The ground-state spin of spins 1 on a gyroelongated triangular cupola

All 15 sites have spin s = 1. H = Σ J Sᵢ·Sⱼ over 33 bonds:
J = 3 on the path 1–2–…–6, the path 7–8–…–12, 1–6, 1–13, 2–13, 3–14, 4–14, 5–15, 6–15, 7–12
J = 2 on 1–7, 1–8, 2–8, 2–9, 3–9, 3–10, 4–10, 4–11, 5–11, 5–12, 6–7, 6–12, 13–14, 13–15, 14–15
Without diagonalizing, which total spin from 0 to 15 has the least energy E(S)? M is the total Sᶻ.

Bounds are rounded outwards (lower ones down, upper ones up). Differences and the percentage come from the printed bounds.

Lieb–Mattis fails on the loop 1–2–8–1, with its 3 antiferromagnetic bonds. A best collinear state turns 2, 4, 6, 7, 9, 11, 13 down and frustrates 10 bonds, for an energy −84 + 2×23 = −38 and |M| = 1. A matrix-product state certifies E(0) ≤ −64.864. Any sector with a lower bound above that is out.

Split H − 9M into solvable pieces, whose minima add up to a lower bound. S(A) sums the spins on the sites A, and a ⊗ b → c gives the sizes of two spins and of their sum. M′ is a piece's own M:
  3 S₁·S₆ − 3M′ is least at 1 ⊗ 1 → 0: 3×(−2) − 3×0 = −6; likewise S₂·S₃ and S₄·S₅
  0.5 S₇·S(8,12) − M′ is least at 1 ⊗ 2 → 1: 0.5×(−3) − 1×1 = −2.5; likewise S₉·S(8,10) and S₁₁·S(10,12)
  0.5 S₈·S(7,9) − M′ is least at 1 ⊗ 2 → 1: 0.5×(−3) − 1×1 = −2.5; likewise S₁₀·S(9,11) and S₁₂·S(7,11)
  1.5 S(1,2,13)² − 3M′ is least at spin 0: 1.5×0 − 3×0 = 0; likewise S(3,4,14)² and S(5,6,15)²
  S(1,7,8)² − 3M′ is least at spin 1: 2 − 3×1 = −1; likewise S(2,8,9)², S(3,9,10)², S(4,10,11)², S(5,11,12)² and S(6,7,12)²
  S(13,14,15)² − 6M′ is least at spin 2: 6 − 6×2 = −6
Bonds in several pieces get their full J: 2 + 2×0.5 = 3 on 7–8 (and bonds equivalent by symmetry). The pieces' fields total 3×3 = 9 on 1…6; 2×3 + 3×1 = 9 on 7…12; 6 + 3 = 9 on 13, 14, 15. Subtract the squares' s(s+1) terms, 69. The sum is −3×6 − 3×2.5 − 3×2.5 − 6×1 − 6 − 69 = −114, so at M = S, E(S) ≥ −114 + 9S. That reaches −64.864 at S ≈ 5.46, and excludes S ≥ 6.

A moment bound minimizes ⟨H⟩ requiring only ⟨O†O⟩ ≥ 0 for spin polynomials O of a given degree, and that S² acts as S(S+1) in the moments used. Optimality adds two facts about a sector's lowest state: ⟨[H, Sᵢ·Sⱼ×Sₖ]⟩ = 0, and ⟨[O, [H, O]]⟩ ≥ 0 for O = Σ c Sᵢ·Sⱼ. Certified bounds on E(S) (costs are for S = 0), with a dash where one wasn't run:
S | multiplets | degree 1 (22 moments, <0.1 s) ≥ | degree 2 (996, 2 s) ≥ | + optimality (996, 4 s) ≥ | trial ≤
0 | 83,097 | −90.987 | −67.693 | −67.193 | −64.864
1 | 227,475 | −90.237 | −66.672 | −66.179 | −63.055
2 | 315,420 | −87.988 | −64.294 | – | –
3 | 334,425 | −84.593 | −60.593 | – | –
4 | 295,659 | −80.065 | −55.596 | – | –
5 | 224,796 | −74.407 | −49.357 | – | –
The spins not listed are already excluded.

Degree 1 removes none; degree 2 removes S = 2 to 5; optimality removes none. E(0) is enclosed to 2.329 (3.6% of 64.864). The bounds don't decide between S = 0 and 1. The trial energy for S = 1 is 1.809 above that for 0, and E(1) is enclosed to 3.124.

Uncertified, symmetrized ⟨Sᵢ·Sⱼ⟩ at S = 0 in the last relaxation (trial state in brackets), for one bond of each symmetry class: −0.39 (−0.08) on 1–2, −1.44 (−1.56) on 1–6, −0.13 (−0.06) on 1–7, −0.32 (−0.29) on 1–8, −0.94 (−0.98) on 1–13, −1.34 (−1.35) on 7–8, −0.72 (−0.67) on 13–14.